Weighted cluster bounds for the Hubbard model on a two-dimensional net with triangles, 12-rings and six sites per cell at n = 1

Spin-½ electrons move on an infinite two-dimensional lattice with sites A, B, C, D, E and F in each cell. Each cell's bonds, with the far end's cell offset in brackets, are of four types:
  α: A–C
  β: A–E, A–F, C–E, C–F
  γ: B–D, B–D(1,1)
  δ: B–F(0,1), E–D(1,1)
Each site has three bonds.

  H = −Σ_bonds t T_ij + Σ_sites U d_i,

with T_ij = Σ_σ (c†_iσ c_jσ + h.c.), n_i = n_i↑ + n_i↓ and d_i = n_i↑ n_i↓. Here t = 1 and U = 2. There is n = 1 electron per site, and e is the ground-state energy per site. How well do clusters of 2 to 8 sites, and stars, bound e from below?

Bounds are rounded outwards (lower ones down, upper ones up), and levels are rounded down unless marked “about”. Unless stated otherwise, gaps and percentages come from the printed numbers.

Single bonds. Sharing each site's terms equally among its bonds writes H as a sum of two-site operators h.
  α, 1 per cell (1 = A, 2 = C): h = −T_12 + (2/3)(d_1 + d_2). With N = 0 to 4 electrons the lowest levels are 0, −1, 1/3 − (1/3)√37 ≥ −1.6943, −1/3 and 4/3.
  β, 4 per cell (1 = A, 2 = E): the same h as α.
  γ, 2 per cell (1 = B, 2 = D): the same h as α.
  δ, 2 per cell (1 = B, 2 = F): the same h as α.
The minima add, so e ≥ [−1.6943 + 4 × (−1.6943) + 2 × (−1.6943) + 2 × (−1.6943)]/6 ≥ −2.5415.

Stars. Give each site its own terms, with μ = 1, and half of each of its bonds. Its neighbours then enter through a single orbital 2, with hopping ½√(Σt²).
  A and C: Σt² = 3 × 1², so h = −√0.75 T_12 + 2 d_1 − n_1, with lowest levels 0, −1.5, −0.5 − 0.5√13 ≥ −2.3028, −1.5 and 0 for N = 0 to 4.
  B and D: Σt² = 3 × 1², so h = −√0.75 T_12 + 2 d_1 − n_1, with lowest levels 0, −1.5, −0.5 − 0.5√13 ≥ −2.3028, −1.5 and 0 for N = 0 to 4.
  E and F: Σt² = 3 × 1², so h = −√0.75 T_12 + 2 d_1 − n_1, with lowest levels 0, −1.5, −0.5 − 0.5√13 ≥ −2.3028, −1.5 and 0 for N = 0 to 4.
So e ≥ [2 × (−2.3028) + 2 × (−2.3028) + 2 × (−2.3028) + 1 × 6]/6 = −1.3028.

Upper bounds come from trial states. Uncorrelated sites, filled at random so as to minimize just the on-site terms, have energy 0. A Hartree–Fock state with no appreciable local spins and about equal densities on equivalent sites gives e ≤ −0.9567. Separate strips holding 17/18 of the bonds, in matrix-product states of bond dimension 120, give e ≤ −0.9631. A gap is the distance from a lower bound to −0.9631, relative to the energy 0.9631 gained over the uncorrelated sites.

Anderson's clusters. Averaging a ground state over the lattice's symmetries keeps its energy and gives equivalent terms equal means. The equivalent sites are A ~ C, B ~ D and E ~ F. So if a cluster operator h has the same total coefficient, for each type of term, as one cell of H − μ Σ n_i, then 6e − 6μ = ⟨h⟩, which is at least the lowest level λ of h over all sectors of particle number and Sᶻ. Each bound has its own best μ, and a cluster's means refer to a mixture of the lowest states of h with the right density. Several clusters (I, II, …) may share h, and then their λ add. In equal sharing, each of them counts once for every symmetric copy that it has per cell. The table gives the lower bound on e when each total is shared equally, and when the shares are optimized. Sites are named by position, so B10 is site B of cell (1,0).
row | sites | shape | bonds | largest sector | equal weights | optimized | gap | seconds
(a) | A00 C00 E00; B00 D00 F01; A00 E00 F00 | triangle; path; path | 1α 2β; 1γ 1δ; 2β | 9 | −1.6077 | −1.4789 | 54% | 0.1
(b) | A00 C00 E00 D11; B00 D00 F01 D11; A00 C00 E00 F00 | triangle, one dangling site; star; two triangles | 1α 2β 1δ; 2γ 1δ; 1α 4β | 36 | −1.2746 | −1.1787 | 22% | 0.2
(c) | A00 B00 C00 E00 D11; A00 C00 E00 F00 D11; A00 B00 E00 B11 D11 | triangle, two dangling sites; two triangles, one dangling site; tree | 1α 2β 1γ 1δ; 1α 4β 1δ; 1β 2γ 1δ | 100 | −1.3313 | −1.1300 | 17% | 2
(d) | A00 B00 C00 E00 F00 D11; A00 B00 C00 E00 B11 D11 | two triangles, two dangling sites; triangle, three dangling sites | 1α 4β 1γ 1δ; 1α 2β 2γ 1δ | 400 | −1.2148 | −1.1153 | 16% | 0.8
(e) | A00 B00 C00 E00 F00 B11 D11 | two triangles, three dangling sites | 1α 4β 2γ 1δ | 1225 | −1.1450 | −1.0956 | 14% | 0.7
(f) | B00 D00 A01 C01 E01 F01 D11 D12 | two triangles, four dangling sites | 1α 4β 2γ 2δ | 4900 | −1.1351 | −1.0746 | 12% | 4
With equal weights (c) loses to some smaller cluster. Optimized, (c) with 5 sites beats every equal-weight row.

Number the sites as listed, from 1. Row (a) has bonds α 12, β 13 23 in I, γ 12, δ 13 in II and β 12 13 in III. Its optimized weights, at μ = 1.65, round to
  h on I = −T_12 − 2.66(T_13 + T_23)/2 + 1.56(d_1 + d_2)/2 + 3.38 d_3 − 2.38(n_1 + n_2)/2 − 3.21 n_3.
  h on II = −2 T_12 − 2 T_13 + 4.21 d_1 − 0.21 d_2 + 0.6 d_3 − 3.17 n_1 − 0.13 n_2 − 0.08 n_3.
  h on III = −1.34(T_12 + T_13)/2 + 2.44 d_1 + 0.02(d_2 + d_3)/2 − 0.92 n_1 − 0.01(n_2 + n_3)/2.
With 0, 1, 2, … electrons the lowest levels are about 0.00, −4.65, −8.357, −8.362, −8.25, −7.66, −6.24 on I; 0.00, −4.85, −8.02, −8.096, −8.097, −5.62, −2.16 on II; 0.00, −1.51, −2.317, −2.319, −2.317, −1.38, 0.60 on III. The proved minima give e ≥ [−8.3624 − 8.0972 − 2.3195 + 1.65 × 6]/6 ≥ −1.4799. A separate certificate, not shown, has less rounded coefficients, and its own minima over all particle numbers give −1.4789.

Row (b) has bonds α 12, β 13 23, δ 34 in I, γ 12 14, δ 13 in II and α 12, β 13 14 23 24 in III. Its optimized weights, at μ = 1.37, round to
  h on I = −0.18 T_12 − 0.63(T_13 + T_23)/2 − 0.35 T_34 + 0.58(d_1 + d_2)/2 + 0.24 d_4 + d_3 − 0.09(n_1 + n_2)/2 − 0.05 n_4 − 0.8 n_3.
  h on II = −2(T_12 + T_14)/2 − 1.65 T_13 + 3.76 d_1 + 1.09 d_3 − 2.69 n_1 − 0.78 n_3.
  h on III = −0.82 T_12 − 3.37(T_13 + T_14 + T_23 + T_24)/4 + 3.42(d_1 + d_2)/2 + 1.91(d_3 + d_4)/2 − 2.65(n_1 + n_2)/2 − 1.16(n_3 + n_4)/2.
The levels are about 0.00, −1.13, −1.87, −1.958, −1.957, −1.71, −1.32, −0.79, −0.06 on I; 0.00, −4.03, −6.63, −6.828, −6.829, −6.829, −6.829, −4.94, −2.09 on II; 0.00, −3.22, −6.06, −6.505, −6.510, −6.40, −5.49, −3.99, −2.29 on III. The proved minima give e ≥ [−1.9583 − 6.8288 − 6.5105 + 1.37 × 6]/6 = −1.1796. A separate certificate with less rounded coefficients gives −1.1787.

Row (f) has bonds α 34, β 35 36 45 46, γ 12 17, δ 16 58. In its certificate, at μ = 1.65, h is the sum over rows of the coefficient times the average of the operators.
operators | equal share | mean at equal shares (uncertified) | optimized coefficient, rounded
T_ij on β bonds, total −4:
  T_35, T_45 | 1/2 | 0.68 | −1.67
  T_36, T_46 | 1/2 | 0.68 | −2.33
T_ij on δ bonds, total −2:
  T_16 | 1/2 | 0.91 | −1.69
  T_58 | 1/2 | 1.57 | −0.31
d_i on B and D, total 4:
  d_1 | 1/4 | 0.24 | 3.79
  d_2, d_7 | 1/2 | 0.23 | 0.29
  d_8 | 1/4 | 0.26 | −0.08
d_i on E and F, total 4:
  d_5 | 1/2 | 0.23 | 1.32
  d_6 | 1/2 | 0.22 | 2.68
n_i on B and D, total −3.3:
  n_1 | 1/4 | 1.04 | −3.04
  n_2, n_7 | 1/2 | 1.14 | −0.23
  n_8 | 1/4 | 1.16 | −0.03
n_i on E and F, total −3.3:
  n_5 | 1/2 | 1.07 | −1.07
  n_6 | 1/2 | 1.12 | −2.23
The terms that leave no choice add −T_34 − 2(T_12 + T_17)/2 + 4(d_3 + d_4)/2 − 3.3(n_3 + n_4)/2.
The levels are about 0.00, −5.15, −9.70, −12.70, −15.04, −15.79, −16.25, −16.333, −16.348, −16.349, −16.349, −16.27, −15.55, −14.46, −13.20, −10.85, −7.80. The proved minimum gives e ≥ [−16.3489 + 1.65 × 6]/6 ≥ −1.0749. A separate certificate with less rounded coefficients gives −1.0746. Equal weights let ⟨T_58⟩ exceed ⟨T_16⟩ by 0.66, and the optimum brings both to about 1.13.

Reweighting (f) gains 0.0605, or 35% of its gap at equal weights. By the unrounded bounds of separate runs, reweighting only T_ij gives 47% of that gain, only n_i gives 4% and only d_i gives 1%. Reweighting all but T_ij gives 30%, all but n_i gives 48% and all but d_i gives 52%.

The gap 0.1115 of (f) splits among the terms of H by the difference of their uncertified means:
term | coefficient per site | mean in the bound | in the best trial state | part of the gap
T_ij on α bonds | −1/6 | 1.418 | 1.460 | −0.007
T_ij on β bonds | −2/3 | 0.782 | 0.709 | 0.049
T_ij on γ bonds | −1/3 | 1.056 | 0.683 | 0.124
T_ij on δ bonds | −1/3 | 1.126 | 1.252 | −0.042
d_i on A and C | 2/3 | 0.091 | 0.097 | 0.004
d_i on B and D | 2/3 | 0.280 | 0.274 | −0.004
d_i on E and F | 2/3 | 0.244 | 0.226 | −0.012

Result: −1.0746 ≤ e ≤ −0.9631, a gap of 12%. The lower bound comes from the separate certificate for row (f).